Barta and Temple with polynomials for a quadratic-plus-quartic potential in a box

(a) A particle in the interval |x| < 1, with ψ = 0 on the boundary, has H = −d²/dx² + V with V = 8x² + 8x⁴ (ħ²/2m = 1). E₀ is its lowest energy. Enclose E₀.
(b) As in (a), with V = 12x² + 8x⁴.
(c) As in (a), with V = 30x² + 8x⁴.

Bounds are rounded outwards (lower ones down, upper ones up), the second level without V is rounded down, and energy variances are rounded up. Gaps and percentages come from the rounded numbers as printed.

(a) The ground state has no node, so work among even states. By symmetry all formulas are written for x > 0.

If ψ > 0 inside, Barta's inequality gives E₀ ≥ inf U, where U = Hψ/ψ.

For ψ = (1 − x²)(1 − x²/5) = 1 − 6x²/5 + x⁴/5, Hψ = 12/5 + 28x²/5 − 8x⁴/5 − 8x⁶ + 8x⁸/5, and
  (5 − x²)(U − 12/5) = 212x²/5 + 32x⁴ − 8x⁶ = x⁴(32 − 8x²) + 212x²/5 ≥ 0
so E₀ ≥ 12/5 = 2.4.

Without V the second level of this sector is 9π²/4 > 22. As
  V = 8x² + 8x⁴ ≥ 0
H's second level is E₁ ≥ 22 = ρ. If E₁ ≥ ρ, then (H − E₀)(H − ρ) ≥ 0, so a state of mean energy η < ρ and variance σ² gives Temple's bounds η − σ²/(ρ − η) ≤ E₀ ≤ η.

For ψ = 1 − 3x²/2 + x⁴/2, (H − 4)ψ = −1 + 8x² − 6x⁴ − 8x⁶ + 4x⁸. Averaging over the normalized measure, ⟨xⁿ⟩ = 1/(n + 1). Then
  ‖ψ‖² = ⟨1 − 3x² + 13x⁴/4 − 3x⁶/2 + x⁸/4⟩ = 1 − 1 + 13/20 − 3/14 + 1/36 = 146/315
  (ψ, (H − 4)ψ) = ⟨−1 + 19x²/2 − 37x⁴/2 + 5x⁶ + 13x⁸ − 10x¹⁰ + 2x¹²⟩ = −1 + 19/6 − 37/10 + 5/7 + 13/9 − 10/11 + 2/13 = −5849/45045
  ‖(H − 4)ψ‖² = ⟨1 − 16x² + 76x⁴ − 80x⁶ − 100x⁸ + 160x¹⁰ + 16x¹² − 64x¹⁴ + 16x¹⁶⟩ = 1 − 16/3 + 76/5 − 80/7 − 100/9 + 160/11 + 16/13 − 64/15 + 16/17 = 595549/765765
so η = 4 + (−5849/45045)/(146/315) = 77663/20878 and σ² = (595549/765765)/(146/315) − (5849/20878)² < 1.6. Thus E₀ ≥ 77663/20878 − 1.6/(22 − 77663/20878) > 3.632.

So 3.632 ≤ E₀ ≤ 3.720, a gap of 3.4% of the kinetic energy (2.60). Numerically (uncertified) E₀ ≈ 3.6939. On the same scale the lower bounds 2.400 and 3.632 miss it by 50% and 2.4%, and the upper by 1.0%.

(b) For ψ = (1 − x²)(1 − x²/5) = 1 − 6x²/5 + x⁴/5, Hψ = 12/5 + 48x²/5 − 32x⁴/5 − 36x⁶/5 + 8x⁸/5, and
  (5 − x²)(U − 12/5) = 312x²/5 + 28x⁴ − 8x⁶ = x⁴(28 − 8x²) + 312x²/5 ≥ 0
so E₀ ≥ 12/5 = 2.4.

For ψ = (1 − x²)(1 − 101x²/100 + 11x⁴/20) = 1 − 201x²/100 + 39x⁴/25 − 11x⁶/20, Hψ = 201/50 − 168x²/25 + 19x⁴/50 + 66x⁶/25 + 147x⁸/25 − 22x¹⁰/5, and
  (1 − x)(1 + x)(100 − 101x² + 55x⁴)(U − 201/50) = 6801x²/50 − 14728x⁴/25 + 4851x⁶/10 + 588x⁸ − 440x¹⁰ = x²(x² − 2/5)²[(1 − x²)(204 + 440x²) + 4763/10] + 64x²(x² − 1033/1600)² + 19791x²/40000 ≥ 0
so E₀ ≥ 201/50 = 4.02.

As
  V = 12x² + 8x⁴ ≥ 0
H's second level is E₁ ≥ 22 = ρ.

For ψ = 1 − 3x²/2 + x⁴/2, (H − 4)ψ = −1 + 12x² − 12x⁴ − 6x⁶ + 4x⁸. Averaging over the normalized measure, ⟨xⁿ⟩ = 1/(n + 1). Then
  ‖ψ‖² = ⟨1 − 3x² + 13x⁴/4 − 3x⁶/2 + x⁸/4⟩ = 1 − 1 + 13/20 − 3/14 + 1/36 = 146/315
  (ψ, (H − 4)ψ) = ⟨−1 + 27x²/2 − 61x⁴/2 + 18x⁶ + 7x⁸ − 9x¹⁰ + 2x¹²⟩ = −1 + 9/2 − 61/10 + 18/7 + 7/9 − 9/11 + 2/13 = 3823/45045
  ‖(H − 4)ψ‖² = ⟨1 − 24x² + 168x⁴ − 276x⁶ − 8x⁸ + 240x¹⁰ − 60x¹² − 48x¹⁴ + 16x¹⁶⟩ = 1 − 8 + 168/5 − 276/7 − 8/9 + 240/11 − 60/13 − 16/5 + 16/17 = 939221/765765
so η = 4 + (3823/45045)/(146/315) = 87335/20878 and σ² = (939221/765765)/(146/315) − (3823/20878)² < 2.62. Thus E₀ ≥ 87335/20878 − 2.62/(22 − 87335/20878) > 4.036.

So 4.036 ≤ E₀ ≤ 4.184, a gap of 5.5% of the kinetic energy (2.68). Numerically (uncertified) E₀ ≈ 4.1114. On the same scale the lower bounds 2.400, 4.020 and 4.036 miss it by 64%, 3.4% and 2.8%, and the upper by 2.7%.

(c) For ψ = (1 − x²)(1 − 13x²/8 + 5x⁴/4) = 1 − 21x²/8 + 23x⁴/8 − 5x⁶/4, Hψ = 21/4 − 9x²/2 − 133x⁴/4 + 261x⁶/4 − 29x⁸/2 − 10x¹⁰, and
  (1 − x)(1 + x)(8 − 13x² + 10x⁴)(U − 21/4) = 297x²/4 − 1547x⁴/4 + 1149x⁶/2 − 116x⁸ − 80x¹⁰ = x²(x² − 2/5)²[(1 − x²)(260 + 80x²) + 1833/10] + x²(1661/500 − 331x²/100) ≥ 0
so E₀ ≥ 21/4 = 5.25.

As
  V = 30x² + 8x⁴ ≥ 0
H's second level is E₁ ≥ 22 = ρ.

For ψ = 1 − 2x² + x⁴, (H − 6)ψ = −2 + 30x² − 58x⁴ + 14x⁶ + 8x⁸. Averaging over the normalized measure, ⟨xⁿ⟩ = 1/(n + 1). Then
  ‖ψ‖² = ⟨1 − 4x² + 6x⁴ − 4x⁶ + x⁸⟩ = 1 − 4/3 + 6/5 − 4/7 + 1/9 = 128/315
  (ψ, (H − 6)ψ) = ⟨−2 + 34x² − 120x⁴ + 160x⁶ − 78x⁸ − 2x¹⁰ + 8x¹²⟩ = −2 + 34/3 − 24 + 160/7 − 26/3 − 2/11 + 8/13 = −128/3003
  ‖(H − 6)ψ‖² = ⟨4 − 120x² + 1132x⁴ − 3536x⁶ + 4172x⁸ − 1144x¹⁰ − 732x¹² + 224x¹⁴ + 64x¹⁶⟩ = 4 − 40 + 1132/5 − 3536/7 + 4172/9 − 104 − 732/13 + 224/15 + 64/17 = 100288/13923
so η = 6 + (−128/3003)/(128/315) = 843/143 and σ² = (100288/13923)/(128/315) − (15/143)² < 17.8. Thus E₀ ≥ 843/143 − 17.8/(22 − 843/143) > 4.78.

So 5.25 ≤ E₀ ≤ 5.90, a gap of 21% of the kinetic energy (3.16). Numerically (uncertified) E₀ ≈ 5.739. On the same scale the lower bounds 5.25 and 4.78 miss it by 15% and 30%, and the upper by 5.1%.